E⊗e Jahn–Teller model with spin–orbit splitting: seventh level of a sector

A doublet (σz = ±1, σ₊ = σ₋† = |↑⟩⟨↓|) couples to the two circular components a and b of an untruncated vibration. In units of a's quantum,
H = a†a + b†b + 0.25σz + 0.4(aσ₊ + a†σ₋) + 0.4(b†σ₊ + bσ₋).
Enclose the seventh-lowest eigenvalue E among the states that H connects to |0,0,↓⟩ (no quanta in a, none in b).

Bounds are rounded outwards (lower ones down, upper ones up). Gaps come from the printed numbers.

aσ₊ annihilates |0,0,↓⟩, and b†σ₊ and a†σ₋ alternately generate |0,0,↓⟩, |0,1,↑⟩, |1,1,↓⟩, |1,2,↑⟩, |2,2,↓⟩, …. In this chain d(n) = ⟨n|H|n⟩ and β(n) = ⟨n−1|H|n⟩², counting sites from 0.
|j,j,↓⟩: d(2j) = j + j − 0.25 = 2j − 0.25, β(2j) = 0.16j.
|j,j+1,↑⟩: d(2j+1) = j + (j+1) + 0.25 = 2j + 1.25, β(2j+1) = 0.16(j+1).
Thus d = −0.25, 1.25, 1.75, 3.25, 3.75, 5.25, 5.75, 7.25, … and β = 0, 0.16, 0.16, 0.32, 0.32, 0.48, 0.48, 0.64, ….

For any weight q > 0, a link can lower the energy by at most qψ(n)² + (β/q)ψ(n−1)², by a completed square. So H ≥ diag R, with R(n) = d(n) − q(n) − β(n+1)/q(n+1) and q(0) = 0. For the tail, q(2j) = 0.32j and q(2j+1) = 0.5(j+1) give
R(2j) = 2j − 0.25 − 0.32j − 0.32 = 1.68j − 0.57,
R(2j+1) = 2j + 1.25 − 0.5(j+1) − 0.5 = 1.5j + 0.25.
Beyond site 10, R(n) ≥ R(11) = 7.75 ≥ x = 5.972, so there the pivots of H − x, eliminated inwards by p(n) = d(n) − x − β(n+1)/p(n+1), are at least q(n). From q(11) = 3, rounding down:
p(10): 3.778 − 0.96/3 → 3.458
p(9): 3.278 − 0.8/3.458 → 3.046
p(8): 1.778 − 0.8/3.046 → 1.515
p(7): 1.278 − 0.64/1.515 → 0.855
p(6): −0.222 − 0.64/0.855 → −0.971
p(5): −0.722 + 0.48/0.971 → −0.228
p(4): −2.222 + 0.48/0.228 → −0.117
p(3): −2.722 + 0.32/0.117 → 0.013
p(2): −4.222 − 0.32/0.013 → −28.838
p(1): −4.722 + 0.16/28.838 → −4.717
p(0): −6.222 + 0.16/4.717 → −6.189
With six negative pivots, Sylvester's law of inertia allows at most six levels below x, so E ≥ 5.972.

Cutting the chain after site 10 can only raise each level (Ritz). At x = 5.974, rounding up:
p(10): 3.776 → 3.776
p(9): 3.276 − 0.8/3.776 → 3.065
p(8): 1.776 − 0.8/3.065 → 1.515
p(7): 1.276 − 0.64/1.515 → 0.854
p(6): −0.224 − 0.64/0.854 → −0.973
p(5): −0.724 + 0.48/0.973 → −0.23
p(4): −2.224 + 0.48/0.23 → −0.137
p(3): −2.724 + 0.32/0.137 → −0.388
p(2): −4.224 + 0.32/0.388 → −3.399
p(1): −4.724 + 0.16/3.399 → −4.676
p(0): −6.224 + 0.16/4.676 → −6.189
Seven are negative, so E < 5.974.

Likewise, with more digits and enough sites to converge, for levels 1 to 8:
level | uncoupled | lower | upper
1 | −0.25 | −0.3549 | −0.3548
2 | 1.25 | 1.0676 | 1.0677
3 | 1.75 | 1.8194 | 1.8195
4 | 3.25 | 2.9634 | 2.9635
5 | 3.75 | 3.9142 | 3.9143
6 | 5.25 | 4.8944 | 4.8945
7 | 5.75 | 5.9726 | 5.9727
8 | 7.25 | 6.8503 | 6.8504
Levels 2 and 3 stay at least 0.751 apart.

Levels 6 to 8 have the mean spacing D ≈ 0.978. Each row is a separate certificate, whose pivots keep more digits than the worked ones.
last site kept | lower (pivots) | upper (chain cut there) | gap/D | time
6 | 4.75 (tail) | 6.31 | 1.6 | 4 ms
7 | 5.955 | 6.049 | 0.096 | 4 ms
8 | 5.969 | 5.986 | 0.017 | 4 ms
10 | 5.972603 | 5.972698 | 9.7e-5 | 3 ms
11 | 5.9726403 | 5.9726461 | 5.9e-6 | 3 ms
13 | 5.9726442477 | 5.9726442517 | 4.1e-9 | 4 ms
(tail): set by the least R further out.

The uncertified eigenvector's largest weights are 45% on |2,3,↑⟩, 23% on |3,3,↓⟩ and 20% on |3,4,↑⟩, with ⟨a†a⟩ ≈ 2.55, ⟨b†b⟩ ≈ 3.22 and ⟨σz⟩ ≈ 0.326.